Raising a lower bound a few operators at a time: 5 electrons in 4 orbitals of BN⁻ at 1.45 Å

BN⁻, with its nuclei 1.45 Å apart along z. We keep 5 electrons in 4 localized ROHF/cc-pVTZ orbitals of the doublet, and freeze the other 8. Filled in the mean field: 1 = sp(N), 2 = π(B–N). Half filled: 3 = sp(B). Empty: 4 = π*(B–N).

Let a_p and b_p remove an up and a down electron from orbital p, and E_pq = a_p†a_q + b_p†b_q. Then H = Σ h_pq E_pq + ½ Σ (pq|rs) (E_pq E_rs − δ_qr E_ps) is defined by these rounded integrals, with h_pq = h_qp and (pq|rs) = (qp|rs) = (rs|pq). Any others are set to zero. That can drop small repulsion integrals, apart from their mean field, which we add to h. With that and the rounding, this H is only a model of the active space. Energies are in millihartree.
h11 = −2289, h22 = −1743, h33 = −1332, h44 = −1408, h13 = −86, h24 = 348
(11|11) = 703, (11|22) = 473, (11|33) = 273, (11|44) = 421, (22|22) = 457, (22|33) = 313, (22|44) = 426, (33|33) = 472, (33|44) = 383, (44|44) = 454
(12|12) = 59, (13|13) = 30, (14|14) = 51, (23|23) = 12, (24|24) = 125, (34|34) = 36
(11|13) = 88, (11|24) = −176, (22|13) = 19, (22|24) = −89, (33|13) = −41, (33|24) = 49, (44|13) = −2, (44|24) = −28
(12|14) = −51, (12|34) = −4, (13|24) = −41, (14|23) = −7, (14|34) = −9, (23|34) = 15

E₀ is the lowest energy of this finite-basis H for 5 electrons with total spin 1/2. ⟨H⟩ is linear in the moments γ_pq = ⟨E_pq⟩ and Γ(pq|rs) = ⟨E_pq E_rs⟩ − δ_qr γ_ps, the spin-free one- and two-electron reduced density matrices (RDMs). As H is real, we can take the state to be real, with γ_pq = γ_qp and Γ(pq|rs) = Γ(rs|pq) = Γ(qp|sr). Minimizing ⟨H⟩ over all values of the moments that meet a chosen set of necessary conditions is a semidefinite program, and gives a lower bound (the variational 2-RDM method, or bootstrap).

Our operators are the excitations E_pq, the triplet excitations M_pq = √6 b_p†a_q, the singlet pairs S_pq = b_q a_p + b_p a_q, the triplet pairs T_pq = √6 a_q a_p, the hole pairs S† and T†, and c_p = √2 a_p and c†. The square roots only clear fractions. Averaging a state over all directions of its spin leaves γ and Γ unchanged, so we always do so, for trial states too. Then γ and Γ determine the averages of our operators' products. Normal ordering gives
⟨E_pq†E_rs⟩ = δ_pr γ_qs + Γ(qp|rs)
⟨M_pq†M_rs⟩ = 3δ_pr γ_qs − Γ(qp|rs) − 2Γ(qs|rp)
⟨S_pq†S_rs⟩ = Γ(pr|qs) + Γ(ps|qr)
⟨T_pq†T_rs⟩ = Γ(pr|qs) − Γ(ps|qr)
For holes, add 2δ_pq w_rs + 2δ_rs w_pq − δ_ps w_rq − δ_rq w_ps to each Γ(pq|rs), where w = δ − γ.

The N-representability conditions that we impose are:
- Sum rules, two for the number of electrons and one for the total spin: Σ γ_pp = 5, Σ_r Γ(pq|rr) = 4γ_pq and Σ Γ(pq|qp) = −4.
- Box bounds: 0 ≤ γ_pp ≤ 2, 0 ≤ Γ(pp|qq) ≤ 4, and any other γ is within ±1 and Γ within ±2.
- ⟨A†A⟩ ≥ 0 for each single operator A above.
- The square O†O has ⟨O†O⟩ ≥ 0 for every real combination O of the operators in a chosen basis, so that their moment matrix ⟨A†B⟩ is positive semidefinite. It has a block for each type of operator, and the constant 1 counts as type E. Complete blocks give the P (S, T), Q (S†, T†) and G (E, M) conditions.

This H is small enough to diagonalize, so we do that first. To make a trial state, we take the main kets of the exact lowest state, and optimize and round their amplitudes. This trial state, which we don't normalize, gives an upper bound. In its kets, pq creates the singlet pair a_p†b_q† + a_q†b_p†, pp creates a_p†b_p†, and a lone p creates a_p†.
ψ = 100|11 22 3⟩ − 20|11 44 3⟩ − 8|11 23 4⟩ − 4|24 33 1⟩ − 3|22 44 3⟩ + 2|22 33 1⟩ + 2|33 44 1⟩
Its energy is U ≈ −5363.935, and its correlation energy, counted from its first ket, is 32. The orbitals hold 1.99, 1.91, 1.00 and 0.09 electrons, each rounded separately. By the gap we mean U minus the lower bound, and by a gain or loss a rise or fall of the lower bound. We also solve with complete blocks beforehand, and use that bound and E₀ to judge our progress and decide when to stop.

We start with these operators in the basis:
Complete blocks: T
The bound is then −8738.

At each step we look for single operators or small groups that would rule out the current minimizer, and shortlist them, mainly by cheap estimates that use ψ. We try each candidate by solving again, and keep the one that raises the bound most per operator. Those that we show or work through are picked afterwards: the winner, and a sample that favours large gains and violations. Choices are made before rounding, and ties or very near ties are broken arbitrarily. Gains, losses and computed bounds follow from the rounded gaps, so a very small gain or loss shows as zero. Moments, matrix entries, weights and other diagnostics are each rounded from unrounded values, so they can disagree in the last digits, or show as zero when small. Numbers are computed in floating point unless they are called proved. Proved bounds are rounded outwards, and the windows between them come from the printed numbers, as do percentages. By the minimizer we mean the optimal moments, taken near their analytic centre if they aren't unique.

The dual solution is a certificate: it writes ⟨H⟩ as the bound plus nonnegative terms, such as weighted squares. A term's slack is its value in ψ, so the slacks add up to the gap and show where the bound, or ψ, falls short. In a tight certificate, an operator's square can therefore have a large weight only if the operator nearly annihilates ψ. A certificate's split into squares isn't unique, so squares that we quote in different places can come from different splits. In tables, O combines the new operators, and perhaps some already in the basis, so that its square has a negative average at the minimizer.

Step 1. The gap is 3374. We try 22 candidates, and show 10.
Terms with most slack, taking at most one from each block: 272(2 + Γ(24|33)) has 559; 178(2 − Γ(11|24)) has 335.
The off-diagonal moments that lower the minimizer's energy most, relative to ψ, are Γ(11|24) = 2 (0.12 in ψ; coefficient −352 in ⟨H⟩, counting every term with this moment), Γ(11|13) = −2 (−0.01 in ψ; coefficient 176 in ⟨H⟩), Γ(22|24) = 2 (0.07 in ψ; coefficient −178 in ⟨H⟩) and Γ(12|41) = 2 (−0.06 in ψ; coefficient −102 in ⟨H⟩).
add | O | ⟨O†O⟩ | in ψ | gain
E24, E33 | E24 + 0.8 E33 | −2.6 | 0.82 | 321
M11, M13 | M11 − M13 | −18 | <0.1 | 375
M11, M13, M44 | M13 − 0.8 M11 + 0.6 M44 | −22 | <0.1 | 416
M12, M14 | M12 + M14 | −12 | <0.1 | 734
M12, M14, M34 | M12 + M14 + M34 | −36 | 0.2 | 1024
M21, M41 | M21 + 0.6 M41 | −5.0 | 2.1 | 218
S12, S14 | S14 − 0.8 S12 | −5.1 | 1.2 | 427
S23, S34 | S34 + 0.9 S23 | −6.4 | 0.64 | 457
S12†, S14† | S12† − S14† | −8.0 | <0.01 | 569
S23†, S34† | S23† + 0.9 S34† | −6.4 | 0.53 | 326
We keep M12 and M14. Since M12 puts an electron into the nearly full sp(N), it nearly annihilates ψ, and its square averages to only 0.011 there. The new certificate has M12 in the square of M14 + 0.97 M12, with weight 64, and its cross terms with M12 supply −249 of the coefficient −352 of Γ(11|24) in ⟨H⟩.

Step 2. The gap is 2640. We try 22 candidates, and show 12.
Slack in each block or other part of the certificate, leaving out any that rounds to zero: box bounds 2602, single operators 13, M 1, T 24.
(a) The minimizer has Γ(12|12) = −2 (0.01 in ψ; coefficient 59 in ⟨H⟩). For A = M12 and B = M21,
⟨A†A⟩ = 3γ22 − 2Γ(11|22) − Γ(12|21) = 0
⟨A†B⟩ = −3Γ(12|12) = 6, ⟨B†B⟩ = 3γ11 − 2Γ(11|22) − Γ(12|21) = 0.20
So O = A − B has ⟨O†O⟩ = −12, against 0.3 in ψ.
Adding M21 would constrain Γ(12|14) and Γ(12|12), whose box-bound terms have slack 204 + 119 = 323. It gains 313.
(b) The minimizer has Γ(11|13) = −2 (−0.01 in ψ; coefficient 176 in ⟨H⟩) and Γ(12|14) = 2 (0.00 in ψ; coefficient −102 in ⟨H⟩). For A = S11†, B = S13† and C = S24†,
⟨A†A⟩ = 4 − 4γ11 + 2Γ(11|11) = 0
⟨A†B⟩ = −2γ13 + 2Γ(11|13) = −6, ⟨B†B⟩ = 2 − γ11 − γ33 + Γ(11|33) + Γ(13|31) = 0
⟨A†C⟩ = 2Γ(12|14) = 4, ⟨B†C⟩ = Γ(12|34) + Γ(14|32) = 4, ⟨C†C⟩ = 2 − γ22 − γ44 + Γ(22|44) + Γ(24|42) = 0
So O = A + B − 0.9C has ⟨O†O⟩ = −26, against less than 0.1 in ψ.
Adding S11†, S13† and S24† would constrain Γ(11|13), Γ(12|14), Γ(14|32), Γ(12|34) and γ13, whose box-bound terms have slack 269 + 204 + 28 + 16 + 10 = 527. They gain 621.
Gains from other candidates: E24, E31 and E33 → 592; E24 and E33 → 238; M13, M22 and M24 → 311; M22 and M24 → 227; M23 → 40; M32 → 176; M34 → 290; M43 → 79; S23 and S34 → 305; S23† and S34† → 287.
We keep M21, which moves an electron from sp(N) to π(B–N) and flips its spin. The new certificate has M21 in the square of M14 + 0.85 M21 − 0.58 M12, with weight 20, and its cross terms with M21 supply all of the coefficient −102 of Γ(12|14) in ⟨H⟩.

Step 3. The gap is 2327. We try 22 candidates.
Terms with most slack: 179(2 + Γ(24|33)) has 367; 135(2 + Γ(11|13)) has 269.
Off the diagonal, the energy is lowered most by γ24 = −0.46 (0.06 in ψ; coefficient 696 in ⟨H⟩), Γ(11|13) = −2 (−0.01 in ψ; coefficient 176 in ⟨H⟩), Γ(22|24) = 2 (0.07 in ψ; coefficient −178 in ⟨H⟩) and Γ(24|24) = −2 (−0.38 in ψ; coefficient 125 in ⟨H⟩).
As a check, we then solve for each operator not yet in block M, with these gains: M11 → 0; M13 → 0; M22 → 0; M23 → 40; M24 → 0; M31 → 0; M32 → 160; M33 → 0; M34 → 310; M41 → 104; M42 → 0; M43 → 138; M44 → 0.
The best of these is also the best of our candidates. We keep M34, which moves an electron from π*(B–N) to sp(B) and flips its spin. Since M34 takes an electron from the nearly empty π*(B–N), it nearly annihilates ψ, and its square averages to only 0.13 there. The new certificate has M34 in the square of M12 + 0.72 M14 + 0.46 M34 + 0.24 M21, with weight 33, and its cross terms with M34 supply −60 of the coefficient −82 of Γ(13|42) in ⟨H⟩.

Step 4. The gap is 2017. We try 22 candidates, and show 12.
(a) The minimizer has Γ(13|24) = 2 (0.07 in ψ; coefficient −82 in ⟨H⟩), Γ(14|23) = 2 (−0.03 in ψ; coefficient −14 in ⟨H⟩), γ22 = 1.48, γ44 = 0.58, Γ(11|44) = 0.81, Γ(14|41) = −0.44, Γ(22|33) = 1.77 and Γ(23|32) = −0.10. For O = M14 + M32,
⟨O†O⟩ = [3γ44 − 2Γ(11|44) − Γ(14|41)] + [3γ22 − 2Γ(22|33) − Γ(23|32)] − 2[2Γ(13|24) + Γ(14|23)] = 0.56 + 1.00 − 12.00 = −10.44, against 2.6 in ψ.
Adding M32 would constrain Γ(24|33), Γ(13|24), Γ(23|34), Γ(14|23) and Γ(13|22), whose box-bound terms have slack 365 + 160 + 57 + 26 + 10 = 618. It gains 378.
(b) The minimizer has Γ(24|33) = −2 (0.05 in ψ; coefficient 98 in ⟨H⟩), Γ(23|34) = −2 (−0.16 in ψ; coefficient 30 in ⟨H⟩), Γ(33|44) = 0.29 and Γ(34|43) = −0.29. For O = S34 + 0.8 S23,
⟨O†O⟩ = [Γ(33|44) + Γ(34|43)] + 0.64[Γ(22|33) + Γ(23|32)] + 1.6[Γ(23|34) + Γ(24|33)] = 0.00 + 1.07 − 6.40 = −5.33, against 0.50 in ψ.
Adding S23 and S34 would constrain Γ(24|33) and Γ(23|34), whose box-bound terms have slack 365 + 57 = 422. They gain 286.
(c) The minimizer has γ33 = 1.15, Γ(24|42) = −0.58 and Γ(33|33) = 0.29. For O = E24 + 0.7 E33,
⟨O†O⟩ = [γ44 + Γ(24|42)] + 0.49[γ33 + Γ(33|33)] + 1.4Γ(24|33) = 0.00 + 0.71 − 2.80 = −2.09, against 0.66 in ψ.
Adding E24 and E33 would constrain Γ(24|33), whose box-bound term has slack 365. They gain 175.
Gains from other candidates: E24, E31 and E33 → 493; M22 and M24 → 152; M24 and M44 → 48; M43 → 92; S13 and S33 → 120; S13, S33 and S44 → 213; S24, S33 and S44 → 156; S11† and S13† → 275; S23† and S34† → 294.
We keep M32, which moves an electron from π(B–N) to sp(B) and flips its spin. The new certificate has M32 in the square of M34 − M32 − 0.4 M14 + …, with weight 40, and its cross terms with M32 supply −64 of the coefficient −82 of Γ(13|24) in ⟨H⟩.

Step 5. The gap is 1639. We try 22 candidates, and show 10.
Slack by part: box bounds 1410, single operators 10, M 109, T 110.
Off the diagonal, the energy is lowered most by γ24 = −0.79 (0.06 in ψ; coefficient 696 in ⟨H⟩), Γ(11|13) = −2 (−0.01 in ψ; coefficient 176 in ⟨H⟩), Γ(22|24) = 2 (0.07 in ψ; coefficient −178 in ⟨H⟩) and Γ(24|24) = −2 (−0.38 in ψ; coefficient 125 in ⟨H⟩).
The minimizer has Γ(24|44) = −2 (−0.02 in ψ; coefficient −56 in ⟨H⟩), γ44 = 0.78, Γ(22|44) = 1.27, Γ(24|42) = −0.66 and Γ(44|44) = 0.78. For O = M24 − M44,
⟨O†O⟩ = [3γ44 − 2Γ(22|44) − Γ(24|42)] + [3γ44 − 3Γ(44|44)] + 6Γ(24|44) = 0.46 + 0.00 − 12.00 = −11.54, against 0.2 in ψ.
Adding M24 and M44 would constrain Γ(24|44), whose box-bound term has slack 208. They gain 228, though neither helps alone.
Other candidates:
add | O | ⟨O†O⟩ | in ψ | gain
E13, E33 | E13 − 0.8 E33 | −2.6 | 0.67 | 95
E24, E33, E42 | E24 + 0.9 E33 + 0.8 E42 | −8.2 | 1.7 | 340
M22, M24, M44 | M24 + 0.8 M22 − 0.6 M44 | −20 | 0.2 | 268
M23 | M23 − 0.9 M34 | −9.0 | 0.23 | 78
M41 | M14 − 0.8 M41 | −6.1 | 3.4 | 123
M43 | M14 + 0.9 M43 | −8.0 | 2.3 | 111
S13, S24, S33, S44 | S33 + 0.9 S44 + 0.8 S24 − 0.7 S13 | −28 | 0.6 | 510
S11†, S13† | S11† + S13† | −6.2 | <0.01 | 223
S22†, S44† | S22† + 0.8 S44† | −4.5 | 1.4 | 178
We keep S13, S24, S33 and S44.

Step 6. The gap is 1129. We try 22 candidates.
Slack by part: box bounds 733, single operators 63, M 145, S 37, T 151.
Terms with most slack: 133(2 + Γ(11|13)) has 264; 125(2 + Γ(24|24)) has 203.
Off the diagonal, the energy is lowered most by Γ(11|13) = −2 (−0.01 in ψ; coefficient 176 in ⟨H⟩), Γ(22|24) = 2 (0.07 in ψ; coefficient −178 in ⟨H⟩) and γ24 = −0.39 (0.06 in ψ; coefficient 696 in ⟨H⟩).
As a check, we then solve for each operator not yet in block M, with these gains: M11 → 0; M13 → 0; M22 → 0; M23 → 26; M24 → 0; M31 → 0; M33 → 0; M41 → 84; M42 → 0; M43 → 2; M44 → 0.
And for each not yet in block S: S11 → 281; S12 → 0; S14 → 0; S22 → 93; S23 → 0; S34 → 0.
The best of these is also the best of our candidates. We keep S11, which takes a singlet pair from sp(N).

Step 7. The gap is 848. We try 22 candidates, and show 11.
(a) The minimizer has Γ(23|23) = −2 (0.00 in ψ; coefficient 12 in ⟨H⟩), γ22 = 1.44, γ33 = 1.32, Γ(22|33) = 1.52 and Γ(23|32) = −0.76. For O = M23 − M32,
⟨O†O⟩ = [3γ33 − 2Γ(22|33) − Γ(23|32)] + [3γ22 − 2Γ(22|33) − Γ(23|32)] + 6Γ(23|23) = 1.68 + 2.04 − 12.00 = −8.28, against 3.0 in ψ.
Adding M23 gains 67.
(b) The minimizer has Γ(24|24) = −2 (−0.38 in ψ; coefficient 125 in ⟨H⟩), Γ(22|22) = 1.20 and Γ(44|44) = 0.68. For O = S44 + 0.9 S22,
⟨O†O⟩ = 2Γ(44|44) + 1.62Γ(22|22) + 3.6Γ(24|24) = 1.36 + 1.94 − 7.20 = −3.90, against 1.9 in ψ.
Adding S22 gains 208.
Gains from other candidates: E24, E31 and E42 → 193; E24 and E42 → 126; M24 and M42 → 181; M24, M42 and M44 → 208; M41 → 47; S11†, S22† and S33† → 80; S22†, S33† and S44† → 173; S22† and S44† → 148; T14† and T23† → 30.
We keep S22, which takes a singlet pair from π(B–N). The new certificate has S22 in the square of S44 + 0.89 S22 + 0.59 S11 − 0.26 S24 + …, with weight 35, and its cross terms with S22 supply all of the coefficient 125 of Γ(24|24) in ⟨H⟩.

Step 8. The gap is 640. We try 22 candidates, and show 12.
Slack by part: box bounds 161, single operators 18, M 92, S 283, T 86.
(a) The minimizer has Γ(24|33) = −2 (0.05 in ψ; coefficient 98 in ⟨H⟩) and Γ(23|34) = −0.85 (−0.16 in ψ; coefficient 30 in ⟨H⟩). For A = S23† and B = S34†,
⟨A†A⟩ = 2 − γ22 − γ33 + Γ(22|33) + Γ(23|32) = 0
⟨A†B⟩ = −γ24 + Γ(23|34) + Γ(24|33) = −2.15, ⟨B†B⟩ = 2 − γ33 − γ44 + Γ(33|44) + Γ(34|43) = 0.17
So O = A + B has ⟨O†O⟩ = −4.1, against 0.68 in ψ.
Adding S23† and S34† gains 145.
(b) The minimizer has γ24 = −0.70 (0.06 in ψ; coefficient 696 in ⟨H⟩), Γ(22|24) = 0.61 (0.07 in ψ; coefficient −178 in ⟨H⟩), Γ(22|44) = 1.60 (0.02 in ψ), γ22 = 1.72, γ44 = 0.91, Γ(22|22) = 1.66 and Γ(24|42) = −0.91. For O = M22 + M24,
⟨O†O⟩ = [3γ22 − 3Γ(22|22)] + [3γ44 − 2Γ(22|44) − Γ(24|42)] + 2[3γ24 − 3Γ(22|24)] = 0.18 + 0.44 − 7.86 = −7.24, against 0.19 in ψ.
Adding M22 and M24 gains 94, though neither helps alone.
Gains from other candidates: E24, E31 and E33 → 155; E24 and E33 → 107; E24, E33 and E42 → 161; E33 and E42 → 47; M22, M24 and M33 → 106; M23 → 19; M24 and M33 → 38; M43 → 10; S23 and S34 → 139; S22†, S24† and S44† → 126.
We keep S23† and S34†.

If a square averages to −v at the minimizer, forcing it up to zero should raise the bound by about kv²/2, where k is its stiffness. A new operator often gains more than that, since it allows other squares too. One extra solve gives the stiffness of every square: 1/k = gᵀ(∇²Φ)⁻¹g, where g is the gradient of that average with respect to the independent moments, and Φ = −μ Σ log det is the interior-point solver's barrier, summed over the blocks and scalar inequalities, at the central path's point with μ = gap/200. These estimates can be a poor guide, so we leave them out at steps where box bounds account for much of the gap.

Step 9. The gap is 495. We try 22 candidates, and show 11.
Terms with most slack: the square of S13 + 0.96 S11 + 0.48 S22 − 0.38 S24 + … with weight 40 has 207; the square of T34 − 0.67 T23 − 0.19 T14 − 0.04 T12 with weight 73 has 128.
(a) The minimizer has Γ(13|24) = 1.03 (0.07 in ψ; coefficient −82 in ⟨H⟩), Γ(24|42) = −0.54 (0.00 in ψ; coefficient 125 in ⟨H⟩), γ11 = 1.57, γ44 = 0.54 and Γ(13|31) = −0.76. For O = E24 − 0.7 E31,
⟨O†O⟩ = [γ44 + Γ(24|42)] + 0.49[γ11 + Γ(13|31)] − 1.4Γ(13|24) = 0.00 + 0.40 − 1.44 = −1.04, against 0.47 in ψ.
Adding E24 and E31 would give the enlarged matrix the lowest eigenvalue −0.70, whose eigenvector's square has stiffness 110, which suggests a gain of 27. They gain 17.
(b) The minimizer has Γ(12|23) = 1.55 (0.01 in ψ; coefficient 0 in ⟨H⟩) and Γ(13|22) = −1.36 (−0.03 in ψ; coefficient 38 in ⟨H⟩). For A = T23†, B = T12† and C = T14†,
⟨A†A⟩ = 6 − 3γ22 − 3γ33 + Γ(22|33) − Γ(23|32) = 0
⟨A†B⟩ = 3γ13 + Γ(12|23) − Γ(13|22) = 1.51, ⟨B†B⟩ = 6 − 3γ11 − 3γ22 + Γ(11|22) − Γ(12|21) = 0
⟨A†C⟩ = Γ(12|43) − Γ(13|42) = −1.22, ⟨B†C⟩ = −3γ24 + Γ(11|24) − Γ(12|41) = −0.31, ⟨C†C⟩ = 6 − 3γ11 − 3γ44 + Γ(11|44) − Γ(14|41) = 0.23
So O = A − 0.8B + 0.5C has ⟨O†O⟩ = −3.3, against 0.12 in ψ.
Adding T12†, T14† and T23† would give eigenvalue −1.8 and stiffness 26, so we expect 42. They gain 37.
Gains from other candidates: E13, E24 and E31 → 43; E24 and E42 → 14; M11 and M31 → 69; M31 and M33 → 22; M41 → 12; S11†, S13† and S33† → 100; S12† → 24; S13† and S33† → 73; T12† and T23† → 8.
We keep S13† and S33†.

Step 10. The gap is 422. We try 22 candidates, and show 11.
(a) The minimizer has Γ(11|24) = 1.22 (0.12 in ψ; coefficient −352 in ⟨H⟩) and Γ(24|33) = −0.62 (0.05 in ψ; coefficient 98 in ⟨H⟩). For A = E24, B = E11, C = E33 and D = E42,
⟨A†A⟩ = γ44 + Γ(24|42) = 0.07
⟨A†B⟩ = Γ(11|24) = 1.22, ⟨B†B⟩ = γ11 + Γ(11|11) = 2.66
⟨A†C⟩ = Γ(24|33) = −0.62, ⟨B†C⟩ = Γ(11|33) = 1.70, ⟨C†C⟩ = γ33 + Γ(33|33) = 1.07
⟨A†D⟩ = Γ(24|24) = −1.00, ⟨B†D⟩ = Γ(11|24) = 1.22, ⟨C†D⟩ = Γ(24|33) = −0.62, ⟨D†D⟩ = γ22 + Γ(24|42) = 1.25
So O = A − 0.7B + 0.7C + 0.7D has ⟨O†O⟩ = −4.9, against 0.83 in ψ.
Adding E11, E24, E33 and E42 would give eigenvalue −2.0 and stiffness 94, so we expect 188. They gain 164.
(b) The minimizer has Γ(11|24) = 1.22 (0.12 in ψ; coefficient −352 in ⟨H⟩), Γ(24|33) = −0.62 (0.05 in ψ; coefficient 98 in ⟨H⟩), Γ(24|42) = −0.59 (0.00 in ψ; coefficient 125 in ⟨H⟩), γ11 = 1.55, γ33 = 0.95, γ44 = 0.66, Γ(11|11) = 1.10, Γ(11|33) = 1.70 and Γ(33|33) = 0.12. For O = E24 + 0.8 E33 − 0.7 E11,
⟨O†O⟩ = [γ44 + Γ(24|42)] + 0.64[γ33 + Γ(33|33)] + 0.49[γ11 + Γ(11|11)] + 1.6Γ(24|33) − 1.4Γ(11|24) − 1.12Γ(11|33) = 0.07 + 0.68 + 1.30 − 0.99 − 1.71 − 1.90 = −2.55, against 0.37 in ψ.
Adding E11, E24 and E33 would give eigenvalue −1.2 and stiffness 260, so we expect 187. They gain 123.
Gains from other candidates: M11, M13 and M22 → 54; M11, M13, M22 and M31 → 55; M13 and M22 → 29; M13, M22 and M31 → 31; M23 → 20; S11† → 27; S12† → 26; T12† and T23† → 34; T14† and T23† → 22.
We keep E11, E24, E33 and E42. To see why E33 and E11 go together, note that E33|11 22 3⟩ = 0.5 E11|11 22 3⟩. So this ket of ψ is annihilated by E33 − 0.5 E11. Its square averages to 0.009 in ψ, against 1.0 for E33 alone. The new certificate has E11 in the square of E24 + 0.69 E33 + 0.4 E42 − 0.36 E11, with weight 79, and its cross terms with E11 supply −80 of the coefficient −352 of Γ(11|24) in ⟨H⟩.

Step 11. The gap is 257.5. We try 22 candidates, and show 11.
(a) The minimizer has Γ(11|13) = −0.90 (−0.01 in ψ; coefficient 176 in ⟨H⟩), γ11 = 1.83, γ13 = 0.00, γ33 = 0.94, Γ(11|11) = 1.67, Γ(11|33) = 1.78 and Γ(13|31) = −0.75. For O = M13 − 0.9 M11,
⟨O†O⟩ = [3γ33 − 2Γ(11|33) − Γ(13|31)] + 0.81[3γ11 − 3Γ(11|11)] − 1.8[3γ13 − 3Γ(11|13)] = 0.01 + 0.39 − 4.86 = −4.46, against 0.02 in ψ.
Adding M11 and M13 would give eigenvalue −2.5 and stiffness 14, so we expect 44. They gain 49.7, though neither helps alone.
(b) For O = S11† + 0.9 S13†,
⟨O†O⟩ = [4 − 4γ11 + 2Γ(11|11)] + 0.81[2 − γ11 − γ33 + Γ(11|33) + Γ(13|31)] + 1.8[2Γ(11|13) − 2γ13] = 0.02 + 0.21 − 3.24 = −3.01, against less than 0.01 in ψ.
Adding S11† would give eigenvalue −1.7 and stiffness 29, so we expect 42. It gains 56.7.
(c) The minimizer has Γ(13|42) = 0.48 (−0.02 in ψ; coefficient −82 in ⟨H⟩), Γ(13|24) = 0.60 (0.07 in ψ; coefficient −82 in ⟨H⟩), γ22 = 1.80, γ44 = 0.43, Γ(24|24) = −0.64 and Γ(24|42) = −0.15. For O = E13 − 0.9 E24 − 0.5 E42,
⟨O†O⟩ = [γ33 + Γ(13|31)] + 0.81[γ44 + Γ(24|42)] + 0.25[γ22 + Γ(24|42)] − 1.8Γ(13|42) − Γ(13|24) + 0.9Γ(24|24) = 0.19 + 0.23 + 0.41 − 0.86 − 0.60 − 0.58 = −1.21, against 0.17 in ψ.
Adding E13 would give eigenvalue −0.85 and stiffness 73, so we expect 26. It gains 94.2.
Gains from other candidates: E21 and E23 → 17.0; E44 → 16.1; M11, M13 and M22 → 54.4; M11 and M31 → 26.7; M13 and M22 → 14.2; M43 → 11.1; S12† → 8.9; T12†, T14† and T23† → 63.0.
We keep E13, which moves an electron from sp(B) to sp(N).

Step 12. The gap is 163.3. We try 22 candidates, and show 11.
Terms with most slack: the square of S24 − 0.83 S44 − 0.81 S22 − 0.71 S11 + … with weight 17 has 55; the square of T14 + 0.51 T12 − 0.44 T34 + 0.33 T23 with weight 14 has 32; the square of E24 + 0.9 E13 + 0.61 E11 − 0.48 E33 + … with weight 28 has 19.
(a) The minimizer has Γ(12|32) = −0.37 (0.00 in ψ; coefficient 0 in ⟨H⟩), γ22 = 1.67 (1.91 in ψ), γ33 = 1.27, Γ(11|22) = 2.92, Γ(12|21) = −1.50, Γ(22|33) = 2.08 and Γ(23|32) = −1.03. For O = M12 − M23,
⟨O†O⟩ = [3γ22 − 2Γ(11|22) − Γ(12|21)] + [3γ33 − 2Γ(22|33) − Γ(23|32)] + 6Γ(12|32) = 0.67 + 0.68 − 2.22 = −0.87, against 0.14 in ψ.
Adding M23 would give eigenvalue −1.6 and stiffness 5.7, so we expect 7.3. It gains 7.1.
(b) The minimizer has Γ(13|22) = 0.58 (−0.03 in ψ; coefficient 38 in ⟨H⟩) and Γ(11|24) = −0.53 (0.12 in ψ; coefficient −352 in ⟨H⟩). For A = E11, B = E13, C = E22 and D = E24,
⟨A†A⟩ = γ11 + Γ(11|11) = 3.25
⟨A†B⟩ = γ13 + Γ(11|13) = −0.26, ⟨B†B⟩ = γ33 + Γ(13|31) = 0.41
⟨A†C⟩ = Γ(11|22) = 2.92, ⟨B†C⟩ = Γ(13|22) = 0.58, ⟨C†C⟩ = γ22 + Γ(22|22) = 3.00
⟨A†D⟩ = Γ(11|24) = −0.53, ⟨B†D⟩ = Γ(13|42) = −0.17, ⟨C†D⟩ = γ24 + Γ(22|24) = 0.23, ⟨D†D⟩ = γ44 + Γ(24|42) = 0.39
So O = A + B − C + 0.9D has ⟨O†O⟩ = −2.2, against 0.21 in ψ.
Adding E22 would give eigenvalue −0.83 and stiffness 97, so we expect 33. It gains 45.2.
(c) The minimizer has Γ(13|13) = −0.89 (0.00 in ψ; coefficient 30 in ⟨H⟩), γ11 = 1.75, Γ(11|11) = 1.50 and Γ(33|33) = 0.58. For O = S11† + S33†,
⟨O†O⟩ = [4 − 4γ11 + 2Γ(11|11)] + [4 − 4γ33 + 2Γ(33|33)] + 4Γ(13|13) = 0.00 + 0.08 − 3.56 = −3.48, against less than 0.01 in ψ.
Adding S11† would give eigenvalue −1.9 and stiffness 25, so we expect 45. It gains 39.4.
Gains from other candidates: the constant → 21.4; E12 and E14 → 34.4; E31 → 17.2; M11, M13 and M22 → 27.6; S12† → 19.3; S14† → 0.4; S24† → 1.8; T12† and T23† → 20.0.
We keep E22, which counts the electrons in π(B–N). Note that E22|11 22 3⟩ = E11|11 22 3⟩. So this ket of ψ is annihilated by E22 − E11. Its square averages to 0.17 in ψ, against 3.8 for E22 alone. The new certificate has E22 in the square of E24 + 0.67 E11 − 0.59 E22 + 0.33 E42 + …, with weight 50, and its cross terms with E22 supply −78 of the coefficient −178 of Γ(22|24) in ⟨H⟩.

Steps 13 to 21, showing only what we keep:
step | gap | add | O | ⟨O†O⟩ | in ψ | gain
13 | 118.1 | E31 | E13 + 0.9 E31 | −0.64 | 0.81 | 34.2
14 | 83.9 | S11†, S22† | S22† + 0.9 S11† + 0.8 S13† | −3.3 | 0.20 | 45.3
15 | 38.6 | S44† | S11† + 0.3 S44† | −0.27 | 0.28 | 16.5
16 | 22.11 | S24† | S33† + 0.6 S24† | −0.52 | 0.004 | 6.09
17 | 16.02 | M43 | M14 + 0.9 M12 + 0.2 M43 | −0.14 | 0.12 | 2.63
18 | 13.39 | S12† | S12† + 0.9 S23† | −0.44 | 0.034 | 1.73
19 | 11.66 | S14† | S14† − 0.2 S34† | −0.025 | 0.031 | 1.20
20 | 10.46 | S23, S34 | S34 + 0.2 S23 | −0.059 | 0.044 | 2.23
21 | 8.23 | M41 | M14 + 0.07 M32 − 0.06 M41 + 0.05 M43 | −0.013 | 0.016 | 0.90

With 32 operators added, the bound is −5371.27 and the gap is 7.33. We stop here to keep the program small.

To judge what completing one block would gain, we can add up kv²/2 over the negative eigenvectors that it would have at the last minimizer:
block | lowest eigenvalue | Σ kv²/2 | gain
E | −0.092 | 0.67 | 2.66
M | −0.10 | 1.5 | 2.85
S | −0.0010 | 0.01 | 0.03
T† | −0.089 | 1.3 | 1.79
Completing every block, which gives all of P, Q and G, would leave a gap of 2.434. Adding the T1 and T2 conditions as well, ⟨O†O + OO†⟩ ≥ 0 for every cubic O, would leave 0.396.

To see which of the first 18 choices still matter, we take each out of the final basis in turn:
operators | gain when added | loss if removed now
M12, M14 | 734 | 2.48
M21 | 313 | 0.43
M34 | 310 | 0.10
M32 | 378 | 0.51
S13, S24, S33, S44 | 510 | 7.30
S11 | 281 | 0.16
S22 | 208 | 2.53
S23†, S34† | 145 | 3.13
S13†, S33† | 73 | 7.14
E11, E24, E33, E42 | 164 | 185.5
E13 | 94.2 | 8.16
E22 | 45.2 | 1.12
E31 | 34.2 | 4.72
S11†, S22† | 45.3 | 17.23
S44† | 16.5 | 5.10
S24† | 6.09 | 1.91
M43 | 2.63 | 0.87
S12† | 1.73 | 2.80

The sum-of-squares certificate for the conditions that we chose, rounded to rational numbers and verified in exact arithmetic, proves E₀ ≥ −5371.27. These are some of its main squares:
weight | operator | slack
150 | E24 + 0.48 E33 + 0.24 E42 − 0.21 E13 + … | 0.9
95 | M14 + 0.32 M12 + 0.11 M21 + 0.04 M32 + … | 0.5
68 | S11† + 0.44 S13† + 0.29 S22† − 0.18 S24† + … | 0.1
31 | S23† + 0.22 S34† | 1.1
30 | S44 + 0.57 S24 + 0.28 S33 + 0.21 S22 + … | 0.2
22 | S22† − 0.35 S13† − 0.3 S24† + 0.22 S44† | 0.1
Note that E24|11 44 3⟩ = E42|11 22 3⟩. These kets have amplitudes −20 and 100 in ψ, so they cancel in E24 + 0.2 E42. Its square averages to 0.014 in ψ, against 0.088 for E24 alone.

With the trial state, we have proved −5371.27 ≤ E₀ ≤ −5363.93, a window of 7.34, or 23% of ψ's correlation energy. Our earlier diagonalization gave E₀ ≈ −5364.27, so the lower bound is off by 7.00 and the upper by 0.34.